Handy–Bessis bounds for the well x¹⁰ − 0.5x⁸ + 6x⁶ + 6x⁴

A particle on the whole line has H = p² + V, with V = x¹⁰ − 0.5x⁸ + 6x⁶ + 6x⁴ and ħ = 2m = 1. Bound the lowest level, E₀.

Bounds, including derived ones, are rounded outwards (lower ones down, upper ones up). Widths come from the printed numbers.

The lowest state has no node, so μₜ = ∫xᵗψ dx are the moments of a positive measure. For a test function h, (H − E)h = R with
  R = −h″ + (x¹⁰ − 0.5x⁸ + 6x⁶ + 6x⁴ − E)h.
At E = E₀, ∫Rψ dx = 0. Taking h = xᵗ for even t gives
  μₜ₊₁₀ − 0.5μₜ₊₈ + 6μₜ₊₆ + 6μₜ₊₄ − Eμₜ − t(t − 1)μₜ₋₂ = 0
With μ₀ = 1, in terms of E, μ₂, μ₄, μ₆ and μ₈,
  μ₁₀ = E − 6μ₄ − 6μ₆ + 0.5μ₈
  μ₁₂ = 2 + 0.5E + Eμ₂ − 3μ₄ − 9μ₆ − 5.75μ₈
  μ₁₄ = 1 − 5.75E + 12μ₂ + 0.5Eμ₂ + 34.5μ₄ + Eμ₄ + 31.5μ₆ − 11.875μ₈
  μ₁₆ = (−184 − 190E + 96μ₂ − 92Eμ₂ + 1620μ₄ + 8Eμ₄ + 1692μ₆ + 16Eμ₆ + 409μ₈)/16
  μ₁₈ = (−760 + 818E − 2208μ₂ − 380Eμ₂ − 4428μ₄ − 184Eμ₄ − 836μ₆ + 16Eμ₆ + 3793μ₈ + 32Eμ₈)/32

Their Hankel matrix must be positive. For instance,
  μ₆μ₁₀ − μ₈² = Eμ₆ − 6μ₄μ₆ − 6μ₆² + 0.5μ₆μ₈ − μ₈² ≥ 0
  μ₈μ₁₂ − μ₁₀² = −E² + 12Eμ₄ + 12Eμ₆ + 2μ₈ − 0.5Eμ₈ + Eμ₂μ₈ − 36μ₄² − 72μ₄μ₆ + 3μ₄μ₈ − 36μ₆² − 3μ₆μ₈ − 6μ₈² ≥ 0
Where that fails, some h has R > 0, which the integral above forbids at E₀. At E = 2,
  h = x⁴ − 3.2x² + 2.9
  h″ = 12x² − 6.4
  R = x¹⁴ − 3.7x¹² + 10.5x¹⁰ − 14.65x⁸ − 1.8x⁶ + 15.4x⁴ − 5.6x² + 0.6
R is positive, with minimum 0.061 at x ≈ ±0.450. As h > 0 too, the local energy E + R/h exceeds E, and E₀ > 2 (Barta).
At E = 2.7,
  h = x⁶ − 7x⁴ + 17x² − 12.7
  h″ = 30x⁴ − 84x² + 34
  R = x¹⁶ − 7.5x¹⁴ + 26.5x¹² − 57.2x¹⁰ + 66.35x⁸ + 23.1x⁶ − 87.3x⁴ + 38.1x² + 0.29
R is positive, with minimum 0.29 at x = 0. Here h changes sign at x ≈ ±1.17. Kept only where h < 0, so that hR < 0, the test function is a trial state of energy below E, so E₀ < 2.7.
The table has the best bounds found as more moments are used, each with an exactly checked h. Diagonalization guides the search for E. The interval's width is relative to the first excitation energy, E₁ − E₀ ≈ 6.19.

moments up to | largest parity block | E₀ | width | seconds
x¹⁰ | 3 | ≥ −0.1 | — | 0.02
x¹² | 4 | ≥ −0.1 | — | 0.02
x¹⁴ | 4 | ≥ 2.04 | — | 0.02
x¹⁶ | 5 | [2.04, 2.61] | 0.092 | 0.03
x²⁰ | 6 | [2.287, 2.38] | 0.015 | 0.04
x²⁴ | 7 | [2.288, 2.3017] | 0.0022 | 0.05
x²⁸ | 8 | [2.29924, 2.29955] | 5.0×10⁻⁵ | 0.06
x³² | 9 | [2.299330, 2.299348] | 2.9×10⁻⁶ | 0.06
x⁴⁰ | 11 | [2.2993358, 2.29933678] | 1.6×10⁻⁷ | 0.09

Any positive factor may multiply both the measure and the test function, which changes the recursion. With moments up to x¹⁶, and factors scaled to the diagonalized state's size:

factor | E₀ | width
exp(−0.6x²) | [2.22, 2.9] | 0.11
exp(−1.6x²) | [2.08, 2.40] | 0.052
exp(−4x²) | [2.22, 3.0] | 0.13
exp(−0.8x⁴) | [1.84, 2.46] | 0.10
exp(−2x⁴) | ≤ 2.76 | —
exp(−5x⁴) | ≤ 3.6 | —

With the factor exp(−1.6x²),
  R = −h″ + 6.4xh′ + (x¹⁰ − 0.5x⁸ + 6x⁶ + 6x⁴ − 10.24x² + 3.2 − E)h
  μₜ₊₁₀ − 0.5μₜ₊₈ + 6μₜ₊₆ + 6μₜ₊₄ − 10.24μₜ₊₂ + [3.2(2t + 1) − E]μₜ − t(t − 1)μₜ₋₂ = 0
At E = 2.284,
  h = x⁸ − 2.2x⁶ − 2x⁴ + 2.93x² + 6.48
  h′ = 8x⁷ − 13.2x⁵ − 8x³ + 5.86x
  h″ = 56x⁶ − 66x⁴ − 24x² + 5.86
  R = x¹⁸ − 2.7x¹⁶ + 5.1x¹⁴ − 3.27x¹² − 30.425x¹⁰ + 76.984x⁸ − 65.5552x⁶ + 21.8448x⁴ − 2.16732x² + 0.07568
R is positive, with minimum 0.010 at x ≈ ±0.262. Also h > 0, so E₀ > 2.284.
At E = 2.5,
  h = x⁴ − 0.8x² − 1.7
  h′ = 4x³ − 1.6x
  h″ = 12x² − 1.6
  R = x¹⁴ − 1.3x¹² + 4.7x¹⁰ + 2.05x⁸ − 25.24x⁶ + 24.292x⁴ − 5.392x² + 0.41
R is positive, with minimum 0.063 at x ≈ ±0.376. Here h changes sign at x ≈ ±1.33, so E₀ < 2.5.

moments up to | E₀ with this factor | width | seconds
x¹⁰ | ≥ 0.3 | — | 0.01
x¹² | [1.7, 4.2] | 0.40 | 0.02
x¹⁴ | [1.7, 2.45] | 0.12 | 0.02
x¹⁶ | [2.08, 2.40] | 0.052 | 0.02
x²⁰ | [2.290, 2.319] | 0.0047 | 0.03
x²⁴ | [2.2976, 2.3002] | 4.2×10⁻⁴ | 0.04
x²⁸ | [2.29925, 2.29951] | 4.2×10⁻⁵ | 0.05
x³² | [2.299316, 2.299346] | 4.8×10⁻⁶ | 0.06
x⁴⁰ | [2.29933629, 2.29933675] | 7.4×10⁻⁸ | 0.1

E₀ is concave in the coefficient of x¹⁰ in V, with slope ⟨x¹⁰⟩. The same method gives E₀ ≥ 2.2896666 at 0.7 and E₀ ≥ 2.3085458 at 1.3. The chords to E₀ ≤ 2.29933675 at 1 put ⟨x¹⁰⟩ in [0.0306, 0.0323], and diagonalization gives 0.0314.

Perturbation theory about the oscillator 10.24x², whose lowest state is exp(−1.6x²), multiplies that state by 1 + h₁ + h₂ + …, with
  h₁ = (382775493x² − 450699600x⁴ − 183270400x⁶ − 17817600x⁸ − 15728640x¹⁰)/1006632960
Its partial sums, of the terms as rounded, compare with the best bounds on E₀ as follows.

order | energy term | sum | (sum − nearer bound)/(E₁ − E₀)
0 and 1 | ≈ 2.439 | 2.439 | 0.023
2 | ≈ −0.661 | 1.778 | −0.084
3 | ≈ 8.714 | 10.492 | 1.3
4 | ≈ −407.554 | −397.062 | −65

Let E* be the lowest level for odd states. With test functions x exp(−1.6x²) h,
  R = −h″ + (6.4x − 2x⁻¹)h′ + (x¹⁰ − 0.5x⁸ + 6x⁶ + 6x⁴ − 10.24x² + 9.6 − E)h
  μₜ₊₁₀ − 0.5μₜ₊₈ + 6μₜ₊₆ + 6μₜ₊₄ − 10.24μₜ₊₂ + [3.2(2t + 3) − E]μₜ − t(t + 1)μₜ₋₂ = 0
  μ₁₀ = −9.6 + E + 10.24μ₂ − 6μ₄ − 6μ₆ + 0.5μ₈
  μ₁₂ = 1.2 + 0.5E − 17.28μ₂ + Eμ₂ + 7.24μ₄ − 9μ₆ − 5.75μ₈
  μ₁₄ = 58.2 − 5.75E − 50.08μ₂ + 0.5Eμ₂ + 4.42μ₄ + Eμ₄ + 41.74μ₆ − 11.875μ₈
At E = 8.4,
  h = x⁸ − 1.4x⁶ − 4x⁴ + 2x² + 10.47
  h′ = 8x⁷ − 8.4x⁵ − 16x³ + 4x
  h″ = 56x⁶ − 42x⁴ − 48x² + 4
  R = x¹⁸ − 1.9x¹⁶ + 2.7x¹⁴ + 1.6x¹² − 33.17x¹⁰ + 49.501x⁸ − 11.66x⁶ − 6.06x⁴ + 0.7872x² + 0.564
R is positive, with minimum 0.066 at x ≈ ±0.679. Also h > 0, so E* > 8.4.
At E = 8.9,
  h = x⁸ − 30x⁶ + 500x⁴ − 150x² − 900
  h′ = 8x⁷ − 180x⁵ + 2000x³ − 300x
  h″ = 56x⁶ − 900x⁴ + 6000x² − 300
  R = x¹⁸ − 30.5x¹⁶ + 521x¹⁴ − 574x¹² + 1984.76x¹⁰ + 2909.1x⁸ − 12665x⁶ + 10546x⁴ − 2809x² + 270
R is positive, with minimum 34 at x ≈ ±0.448. Here h changes sign at x ≈ ±1.26, so E* < 8.9.
Moments up to x⁴⁰ put E* in [8.4891575, 8.4891590], and E* − E₀ in [6.18982075, 6.18982271].